Lower bounds from smaller clusters, for an exciton on a neutral donor with hole mass 1 and electron masses 10 and 3 in a plane

Four point charges move in a continuous plane, with H = Σ pᵢ²/2mᵢ + Σᵢ<ⱼ qᵢqⱼ/rᵢⱼ and ħ = 1. Particles 1 to 4 have charges +1, −1, −1, +1 and masses ∞, 10, 3, 1. E is the bottom of the spectrum. Labels such as 12 name groups of particles. Bound E by splitting H.

Bounds are rounded outwards (lower ones down, upper ones up). Gaps, and percentages of them, come from the printed numbers.

If H is split into pieces, E is at least the sum of their ground energies. An attraction −g/r with kinetic energy νk²/2, where the momentum k is conjugate to the separation, has the ground energy −2g²/ν. An isolated pair has ν = 1/mᵢ + 1/mⱼ:
attracting pairs | g | ν | energy alone
12 | 1 | 0.1 | −20
13 | 1 | 1/3 | −6
24 | 1 | 1.1 | −20/11
34 | 1 | 4/3 | −1.5

Drop the repulsions (14, 23) and divide each particle's kinetic energy equally among its attractions. Rounded down, the pairs get ν₁₂ = 0.05; ν₁₃ = 1/6; ν₂₄ = 0.55; ν₃₄ = 2/3, so E ≥ −2[1/0.05 + 1/(1/6) + 1/0.55 + 1/(2/3)] ≥ −58.637. Better, particle 2 gives all to 12; 3 gives all to 13; 4 gives 0.5 to 24 and 0.5 to 34. Then ν₁₂ = 0.1; ν₁₃ = 1/3; ν₂₄ = ν₃₄ = 0.5, and E ≥ −2[1/0.1 + 1/(1/3) + 2 × 1/0.5] = −34.000.

Any combination Σcₙpₙ with cⱼ − cᵢ = 1 (and c₁ = 0) is conjugate to the separation of i and j. A semidefinite program picks
k₁₂ = p₂ + 0.009p₃ + 0.127p₄, ν₁₂ = 0.0995
k₁₃ = 0.001p₂ + p₃ + 0.208p₄, ν₁₃ = 0.308
k₂₄ = −0.024p₂ + 0.056p₃ + 0.976p₄, ν₂₄ = 0.594
k₃₄ = 0.003p₂ − 0.188p₃ + 0.812p₄, ν₃₄ = 0.633
To three decimals, Σνk² is 0.1p₂² + 0.332p₃² + 0.998p₄² + 0.001p₂·p₄, and twice the kinetic energy is 0.1p₂² + 0.333p₃² + p₄². Unrounded, the latter minus the former is positive semidefinite. So E ≥ −2[1/0.0995 + 1/0.308 + 1/0.594 + 1/0.633] ≥ −33.121.

A triple can also keep part of a repulsion. Each takes a positive part of the kinetic form, which fixes its three ν (rounded here, with their shares of the isolated values; the rest of each is spent in triples that lack that pair). Its energy is at least inf (hφ)/φ for its Hamiltonian h and any φ > 0 (Barta). Here log φ is a polynomial of 255 terms in compactified distances, and Bernstein expansions verify the infimum. With optimized shares:
123: potential −0.49/r₁₂ − 1/r₁₃ + 1/r₂₃, with ν₁₂ = 0.04884 (49%), ν₁₃ = 0.20823 (62%), ν₂₃ = 0.21792 (50%). Its pair 12 alone would have −9.832, and the triple is above −9.9293.
124: potential −0.51/r₁₂ − 0.99/r₂₄ + 1/r₁₄, with ν₁₂ = 0.05115 (51%), ν₂₄ = 0.22811 (21%), ν₁₄ = 0.12355 (12%). Its pair 12 alone would have −10.17, and the triple is above −10.2518.
234: potential −0.01/r₂₄ − 1/r₃₄, with ν₂₄ = 0.7414 (67%), ν₃₄ = 1.2975 (97%), ν₂₃ = 0.0872 (20%). Its pair 34 alone would have −1.541, and the triple is above −1.5598.
No attraction goes to 134. So E ≥ −9.9293 − 10.2518 − 1.5598 ≥ −21.741.

From above, the separately calculated fragments 12 + 34 give E ≤ −21.500, which 200 correlated Gaussians don't improve. Relative to that energy:
pieces | E ≥ | gap | seconds
pairs, equal shares | −58.637 | 173% | –
pairs, tuned shares | −34.000 | 58% | –
pairs, mixed momenta | −33.121 | 54% | 0.03
triples | −21.741 | 1.1% | 110
Thus −21.741 ≤ E ≤ −21.500, from the row for triples. Triples close 98% of the gap that pairs leave.

The rest is uncertified. The triples' own trial energies add up to −21.554, so up to about 78% of their gap comes from bounding them, and the rest from the splitting. With the repulsions dropped, the best triples would give about −32.6. The last column is the loss, relative to |E|, of the best splitting without that triple and its copies.
triple | loss without it
123 | 23%
124 | 9.6%
234 | under 0.5%